Delsarte–Yudin bounds for 14 particles on the sphere S² with the attractive–repulsive power law r⁶ − 10r²

N = 14 classical particles lie on the unit sphere in ℝ³, and r is the chord between two. The energy E sums r⁶ − 10r² over all 91 pairs, and E₀ is its minimum. Particles may coincide.

Bounds are rounded outwards (lower ones down, upper ones up). Gaps and the slack on the trial come from the printed bounds.

Write r⁶ − 10r² as f(t), with t = x·y = 1 − r²/2. The zonal polynomials of S² are P₁ = t, P₂ = (3t² − 1)/2, P₃ = (5t³ − 3t)/2, P₄ = (35t⁴ − 30t² + 3)/8, P₅ = (63t⁵ − 70t³ + 15t)/8, … By the addition theorem, each structure factor S_k = 1 + (1/7) Σ_pairs P_k(t) is a sum of squares. For h = Σ c_k P_k,
E = 98 c₀ − 7 h(1) + Σ_pairs (f − h) + 7 Σ_(k≥1) c_k S_k,
so E₀ ≥ 98 c₀ − 7 h(1) if h ≤ f and c₁, c₂, … ≥ 0. Numerically f = −4.00 − 8.80 P₁ + 16.0 P₂ − 3.20 P₃. The negative P₁ term rules out h = f.

Linear programs find h, and interval arithmetic proves h ≤ f. The dual optimum (uncertified) gives a particle w partners at each contact point t, and its first negative S_k shows the least degree worth trying next.
degree | t (w) with w ≥ 0.01 | f(t) | lower bound | next S_k ≤ −0.002 (k ≤ 30) | seconds
1 | 0.087 (13) | −12.172 | −1108 | S₂ = −5.4 | 0.02
2 | 0.225 (9.8), 1 (3.2) | −11.776, 0 | −810.5 | – | 0.01

The best of 300 descents puts the particles on 3 sites, to within r = 0.02: 2 sites holding 5 and 1 site holding 4. Pairs of sites lie at t = 0.087 (×3). Its S_k start 5.5, 0.18, 3.5, 7.9, 6.2, 2.3. Its verified energy gives −810.5 ≤ E₀ ≤ −791.1. Random positions average −364.0, so the correlation energy (the amount that the upper bound saves) is 427.1. Relative to the correlation energy, the gap is 74% at degree 1 and 4.5% at 2.

A short certificate is exactly
h = −8.271 + 8.27 P₂,
with h ≤ f proved on 10 subintervals. It has h(1) = −0.001 against f(1) = 0, so E₀ ≥ −810.6. Its slack on the trial is 19.5. From unrounded values, S₂ supplies 52.9% of that. The table shares out the rest, assigning the trial's pairs to the nearest local minimum of f − h.
t | P₂ | f | h | pairs | share of slack
0.225 | −0.424 | −11.776 | −11.778 | 65 | 47.0%
1 | 1 | 0 | −0.001 | 26 | 0.1%

The same h gives E₀ ≥ −4.1355N² + 0.0005N for every N.
N | lower | trial's sites × occupancy | upper
12 | −595.6 | 3×4 | −584.2
13 | −698.9 | 1×5 + 2×4 | −681.6
14 | −810.6 | 2×5 + 1×4 | −791.1
15 | −930.5 | 3×5 | −912.8
16 | −1058.7 | 1×6 + 2×5 | −1034.5

Must particles come close? If all pairs have r ≥ r₀, h ≤ f is only needed there, and degree 30 gives E ≥ −803.7 for r₀ = 0.2, E ≥ −797.2 for r₀ = 0.3 and E ≥ −785.5 for r₀ = 0.4. The last exceeds the upper bound, so every ground state has a pair with r < 0.4.